Delsarte–Yudin bounds for 34 particles on the sphere S² with the double-Gaussian potential exp(−0.6r²) − 0.25 exp(−0.15r²)

N = 34 classical particles lie on the unit sphere in ℝ³, and r is the chord between two. The energy E sums exp(−0.6r²) − 0.25 exp(−0.15r²) over all 561 pairs, and E₀ is its minimum. Particles may coincide.

Bounds, including those on the energy's second difference in N, are rounded outwards (lower ones down, upper ones up). Gaps and the slack on the trial come from the printed bounds, and shares of the slack are rounded so that they add up.

Write exp(−0.6r²) − 0.25 exp(−0.15r²) as f(t), with t = x·y = 1 − r²/2. The zonal polynomials of S² are P₁ = t, P₂ = (3t² − 1)/2, P₃ = (5t³ − 3t)/2, P₄ = (35t⁴ − 30t² + 3)/8, P₅ = (63t⁵ − 70t³ + 15t)/8, … By the addition theorem, each structure factor S_k = 1 + (1/17) Σ_pairs P_k(t) is a sum of squares. For h = Σ c_k P_k,
E = 578 c₀ − 17 h(1) + Σ_pairs (f − h) + 17 Σ_(k≥1) c_k S_k,
so E₀ ≥ 578 c₀ − 17 h(1) if h ≤ f and c₁, c₂, … ≥ 0. Numerically f = 0.191 + 0.360 P₁ + 0.154 P₂ + 0.0372 P₃ + 0.00633 P₄ + 0.000838 P₅ + (9.07×10⁻⁵) P₆ + (8.33×10⁻⁶) P₇ + (7×10⁻⁷) P₈ + … No coefficient with 1 ≤ k ≤ 20 is below −10⁻⁵.

Linear programs find h, and interval arithmetic proves h ≤ f. The dual optimum (uncertified) gives a particle w partners at each contact point t, and its first negative S_k shows the least degree worth trying next.
degree | t (w) with w ≥ 0.01 | f(t) | lower bound | next S_k ≤ −0.002 (k ≤ 30) | seconds
1 | −0.03 (33) | 0.107 | 59.9 | S₂ = −15 | 0.03
2 | −1 (8.2), 0.292 (24.8) | −0.046, 0.225 | 88.37 | S₃ = −17 | 0.05
3 | −0.592 (16.4), 0.525 (16.6) | −0.007, 0.349 | 96.45 | S₄ = −11 | 0.04
4 | −1 (3.6), −0.317 (16.8), 0.631 (12.6) | −0.046, 0.037, 0.418 | 97.428 | S₅ = −11 | 0.03
5 | −0.785 (9), −0.043 (14.5), 0.708 (9.5) | −0.029, 0.103, 0.475 | 97.5625 | S₆ = −8.1 | 0.04
7 | −0.871 (5.5), −0.384 (10.4), 0.257 (10.6), 0.776 (6.5) | −0.037, 0.025, 0.21, 0.531 | 97.57417 | S₈ = −5.0 | 0.03
9 | −0.926 (3.2), −0.628 (6.8), −0.158 (8.8), 0.364 (8.5), 0.792 (5.7) | −0.041, −0.012, 0.073, 0.26, 0.544 | 97.574228 | S₁₂ = −0.97 | 0.04
12 | −1 (0.21), −0.914 (3.2), −0.619 (6.7), −0.154 (8.8), 0.365 (8.5), 0.792 (5.7) | −0.046, −0.04, −0.011, 0.074, 0.26, 0.544 | 97.574228 | S₁₃ = −3.8 | 0.04
30 | −0.968 (0.78), …, −0.14 (6.4), 0.267 (4.6), 0.435 (4.5), 0.795 (5.5) | −0.044, …, 0.077, 0.214, 0.297, 0.547 | 97.574228 | – | 0.06

The best of 156 descents has, numerically, the point group D4, 5 kinds of site (8 + 8 + 8 + 8 + 2) and the Delaunay coordinations 4 (×2), 5 (×8), 6 (×24), with t from −1 to 0.836. Its S_k start 0, 0, 0, 9×10⁻¹⁰, 3×10⁻¹⁰, 3.7×10⁻⁶, 1.1×10⁻⁵, 0.075. Its verified energy gives 97.574228 ≤ E₀ ≤ 97.574231. Random positions average 107.079, so the correlation energy (the amount that the upper bound saves) is 9.505. Relative to the correlation energy, the gap is 396% at degree 1, 97% at 2, 12% at 3, 1.5% at 4, 0.12% at 5, 0.00064% at 7, under 0.0001% at 9, under 0.0001% at 12 and under 0.0001% at 30.

A short certificate is exactly
h = 0.1908717 + 0.360165 P₁ + 0.154459 P₂ + 0.03723 P₃ + 0.006333 P₄ + 0.000837 P₅ + 0.00009 P₆ + 0.000008 P₇,
with h ≤ f proved on 8 subintervals. It has h(1) = 0.7499937 against f(1) = 0.75, so E₀ ≥ 97.573949. Its slack on the trial is 0.000282. From unrounded values, the S_k supply under 0.1% of that. The table shares out the rest, assigning the trial's pairs to the nearest local minimum of f − h.
t | P₁, P₂, P₃, P₄, P₅, P₆, P₇ | f | h | pairs | share of slack
−0.867 | −0.867, 0.628, −0.329, 0.028, 0.219, −0.372, 0.411 | −0.0363721 | −0.0363721 | 109 | 12.9%
−0.425 | −0.425, −0.229, 0.446, −0.16, −0.234, 0.316, −0.048 | 0.0178314 | 0.0178310 | 172 | 30.3%
0.361 | 0.361, −0.305, −0.424, −0.039, 0.314, 0.24, −0.108 | 0.2581085 | 0.2581080 | 160 | 28.8%
0.731 | 0.731, 0.302, −0.12, −0.38, −0.404, −0.224, 0.041 | 0.4935011 | 0.4935005 | 120 | 28.0%

The same h gives E₀ ≥ 0.09543585N² − 0.37499685N for every N.
N | lower | upper
32 | 85.726411 | 85.726656
33 | 91.554744 | 91.555017
34 | 97.573949 | 97.574231
35 | 103.784026 | 103.784333
36 | 110.184975 | 110.185295
With the best bounds for 34, this puts E₀(35) − 2E₀(34) + E₀(33) between 0.19030 and 0.19090.